Do the charges −1, −1.05 and 3/2 bind at masses 1, 1/2 and 1?

In the 3D continuum (ħ = 1), three particles with masses 1, 1/2 and 1 and charges −1, −1.05 and 3/2 have
H = p₁²/2 + p₂² + p₃²/2 + 1.05/r₁₂ − 3/(2r₁₃) − 1.575/r₂₃.
E is the bottom of the spectrum at zero total momentum, with no exchange symmetry imposed.

Final and intermediate bounds are rounded outwards (lower ones down, upper ones up), with their coefficients rounded in the safe direction. Percentages come from the printed numbers.

1. The threshold. The atom 13 has reduced mass 1/2 and energy −9/16 and the atom 23 has reduced mass 1/3 and energy −0.4134375, so binding means E < −9/16. Far away, particle 2 feels −0.525/r, which guarantees some binding but not how much.

2. One exponential. Any state's mean energy bounds E from above. Put r₁₂ = x + y, r₁₃ = x + z, r₂₃ = y + z, with volume r₁₂r₁₃r₂₃ dx dy dz. For the weight exp(−αx − βy − γz), let Π = αβγ. In units of 1/Π³, the overlap (the integral of 1) is 2(α + β + γ)(αβ + αγ + βγ) − 4Π, and the integral of 1/r₁₂ is 2α²β² + (α + β + γ)Π. By parts, ψ = e^(−F) has ⟨p²⟩ = ⟨∇²F⟩/2. Between two exponentials with exponents a, b and a′, b′ at a particle, its p² gives (a + b)(a′ + b′) − (ab′ + a′b)(1 − cos θ), with θ the angle there, and the integral of 1 − cos θ₁ is 4α²(β + γ). Take ψ = exp(−5r₁₃/2 − r₂₃).
ψ² has (α, β, γ) = (5, 2, 7), Π = 70 and overlap 2·14·59 − 4·70 = 1372. 1/r₁₂ gives 2·10² + 980 = 1180, 1/r₁₃ gives 2·35² + 980 = 3430 and 1/r₂₃ gives 2·14² + 980 = 1372.
Then p₁² gives (5/2)·3430 = 8575, p₂² gives 1372 and p₃² gives (5/2)·3430 + 1372 = 9947. The kinetic energy is (1/2)·8575 + 1372 + (1/2)·9947 = 10633 and the net attraction is −1.05·1180 + (3/2)·3430 + 1.575·1372 = 6066.9.
Multiplying the exponents by λ gives ⟨H⟩ ≤ 7.75λ² − 4.42193λ. At λ ≈ 0.2853, E ≤ −4.42193²/(4·7.75) ≤ −0.63075. That is 12.1% below −9/16.

3. Two exponentials. Take ψ = φ + 2χ/3, with φ = exp(r₁₂ − 6r₁₃ − 6r₂₃) and χ = exp(−r₁₂ − 8r₁₃ − r₂₃).
φ² has (α, β, γ) = (10, 10, 24), Π = 2400 and overlap 2·44·580 − 4·2400 = 41440. 1/r₁₂ gives 2·100² + 105600 = 125600, 1/r₁₃ gives 2·240² + 105600 = 220800 and 1/r₂₃ gives 2·240² + 105600 = 220800.
Then p₁² gives −125600 + 6·220800 = 1199200, p₂² gives −125600 + 6·220800 = 1199200 and p₃² gives 6·220800 + 6·220800 = 2649600. The kinetic energy is (1/2)·1199200 + 1199200 + (1/2)·2649600 = 3123600 and the net attraction is −1.05·125600 + (3/2)·220800 + 1.575·220800 = 547080.
φχ has (α, β, γ) = (14, 7, 21), Π = 2058 and overlap 2·42·539 − 4·2058 = 37044. 1/r₁₂ gives 2·98² + 86436 = 105644, 1/r₁₃ gives 2·294² + 86436 = 259308 and 1/r₂₃ gives 2·147² + 86436 = 129654. The three 1 − cos θ give 21952, 6860 and 37044.
Then p₁² gives 45·37044 + 2·21952 = 1710884, p₂² gives 10·37044 − 5·6860 = 336140 and p₃² gives 108·37044 − 54·37044 = 2000376. The kinetic energy is (1/2)·1710884 + 336140 + (1/2)·2000376 = 2191770 and the net attraction is −1.05·105644 + (3/2)·259308 + 1.575·129654 = 482240.85.
χ² has (α, β, γ) = (18, 4, 18), Π = 1296 and overlap 2·40·468 − 4·1296 = 32256. 1/r₁₂ gives 2·72² + 51840 = 62208, 1/r₁₃ gives 2·324² + 51840 = 261792 and 1/r₂₃ gives 2·72² + 51840 = 62208.
Then p₁² gives 62208 + 8·261792 = 2156544, p₂² gives 62208 + 62208 = 124416 and p₃² gives 8·261792 + 62208 = 2156544. The kinetic energy is (1/2)·2156544 + 124416 + (1/2)·2156544 = 2280960 and the net attraction is −1.05·62208 + (3/2)·261792 + 1.575·62208 = 425347.2.
Relative to φ², the other two have the weights (4/3)·(400/343)³ ≈ 2.1146395 and (4/9)·(50/27)³ ≈ 2.8225146. The sums are about 210817.7 for the norm, 14196450 for the kinetic energy and 2767394 for the attraction.
Multiplying the exponents by λ gives ⟨H⟩ ≤ 67.3400λ² − 13.1269λ. At λ ≈ 0.09747, E ≤ −13.1269²/(4·67.3400) ≤ −0.63972.

Result: E ≤ −0.63972. The system is bound by at least 0.63972 − 9/16 = 0.07722, or about 13.7% of the atom's binding energy. A large basis gives −0.64661 (uncertified), so the proof finds about 92% of the binding.
Step 3's state has ⟨1/r₁₂⟩ ≤ 0.243, ⟨1/r₁₃⟩ ≈ 0.697 and ⟨1/r₂₃⟩ ≈ 0.310. So it stays below −9/16 while the coefficient of 1/r₁₂ is under 1.05 + 0.07722/0.243 ≥ 1.36.

Second case. Three particles with masses 1, 1/2 and 1 and charges −1, −1.1 and 3/2 have
H = p₁²/2 + p₂² + p₃²/2 + 1.1/r₁₂ − 3/(2r₁₃) − 1.65/r₂₃.

1. The threshold. The atom 13 has reduced mass 1/2 and energy −9/16 and the atom 23 has reduced mass 1/3 and energy −0.45375, so binding means E < −9/16. Far away, particle 2 feels −0.55/r, which guarantees some binding but not how much.

2. One exponential. Take ψ = exp(−r₁₃ − r₂₃/2).
ψ² has (α, β, γ) = (2, 1, 3), Π = 6 and overlap 2·6·11 − 4·6 = 108. 1/r₁₂ gives 2·2² + 36 = 44, 1/r₁₃ gives 2·6² + 36 = 108 and 1/r₂₃ gives 2·3² + 36 = 54.
Then p₁² gives 108, p₂² gives (1/2)·54 = 27 and p₃² gives 108 + (1/2)·54 = 135. The kinetic energy is (1/2)·108 + 27 + (1/2)·135 = 297/2 and the net attraction is −1.1·44 + (3/2)·108 + 1.65·54 = 202.7.
Multiplying the exponents by λ gives ⟨H⟩ ≤ 1.375λ² − 1.87685λ. At λ ≈ 0.6825, E ≤ −1.87685²/(4·1.375) ≤ −0.64046. That is 13.9% below −9/16.

3. Two exponentials. Take ψ = φ + 0.8χ, with φ = exp(−r₁₂ − 9r₁₃ − 2r₂₃) and χ = exp(r₁₂ − 6r₁₃ − 8r₂₃).
φ² has (α, β, γ) = (20, 6, 22), Π = 2640 and overlap 2·48·692 − 4·2640 = 55872. 1/r₁₂ gives 2·120² + 126720 = 155520, 1/r₁₃ gives 2·440² + 126720 = 513920 and 1/r₂₃ gives 2·132² + 126720 = 161568.
Then p₁² gives 155520 + 9·513920 = 4780800, p₂² gives 155520 + 2·161568 = 478656 and p₃² gives 9·513920 + 2·161568 = 4948416. The kinetic energy is (1/2)·4780800 + 478656 + (1/2)·4948416 = 5343264 and the net attraction is −1.1·155520 + (3/2)·513920 + 1.65·161568 = 866395.2.
φχ has (α, β, γ) = (15, 10, 25), Π = 3750 and overlap 2·50·775 − 4·3750 = 62500. 1/r₁₂ gives 2·150² + 187500 = 232500, 1/r₁₃ gives 2·375² + 187500 = 468750 and 1/r₂₃ gives 2·250² + 187500 = 312500. The three 1 − cos θ give 31500, 16000 and 62500.
Then p₁² gives 50·62500 + 3·31500 = 3219500, p₂² gives 21·62500 − 6·16000 = 1216500 and p₃² gives 154·62500 − 84·62500 = 4375000. The kinetic energy is (1/2)·3219500 + 1216500 + (1/2)·4375000 = 5013750 and the net attraction is −1.1·232500 + (3/2)·468750 + 1.65·312500 = 963000.
χ² has (α, β, γ) = (10, 14, 28), Π = 3920 and overlap 2·52·812 − 4·3920 = 68768. 1/r₁₂ gives 2·140² + 203840 = 243040, 1/r₁₃ gives 2·280² + 203840 = 360640 and 1/r₂₃ gives 2·392² + 203840 = 511168.
Then p₁² gives −243040 + 6·360640 = 1920800, p₂² gives −243040 + 8·511168 = 3846304 and p₃² gives 6·360640 + 8·511168 = 6253184. The kinetic energy is (1/2)·1920800 + 3846304 + (1/2)·6253184 = 7933296 and the net attraction is −1.1·243040 + (3/2)·360640 + 1.65·511168 = 1117043.2.
Relative to φ², the other two have the weights 1.6·(88/125)³ ≈ 0.5582619 and 0.64·(33/49)³ ≈ 0.1954941. The sums are about 104207.1 for the norm, 9693162 for the kinetic energy and 1622377 for the attraction.
Multiplying the exponents by λ gives ⟨H⟩ ≤ 93.0183λ² − 15.5687λ. At λ ≈ 0.08369, E ≤ −15.5687²/(4·93.0183) ≤ −0.65144.

Result: E ≤ −0.65144. The system is bound by at least 0.65144 − 9/16 = 0.08894, or about 15.8% of the atom's binding energy. A large basis gives −0.65944 (uncertified), so the proof finds about 92% of the binding.
Step 3's state has ⟨1/r₁₂⟩ ≤ 0.268, ⟨1/r₁₃⟩ ≈ 0.680 and ⟨1/r₂₃⟩ ≈ 0.350. So it stays below −9/16 while the coefficient of 1/r₁₂ is under 1.1 + 0.08894/0.268 ≥ 1.43.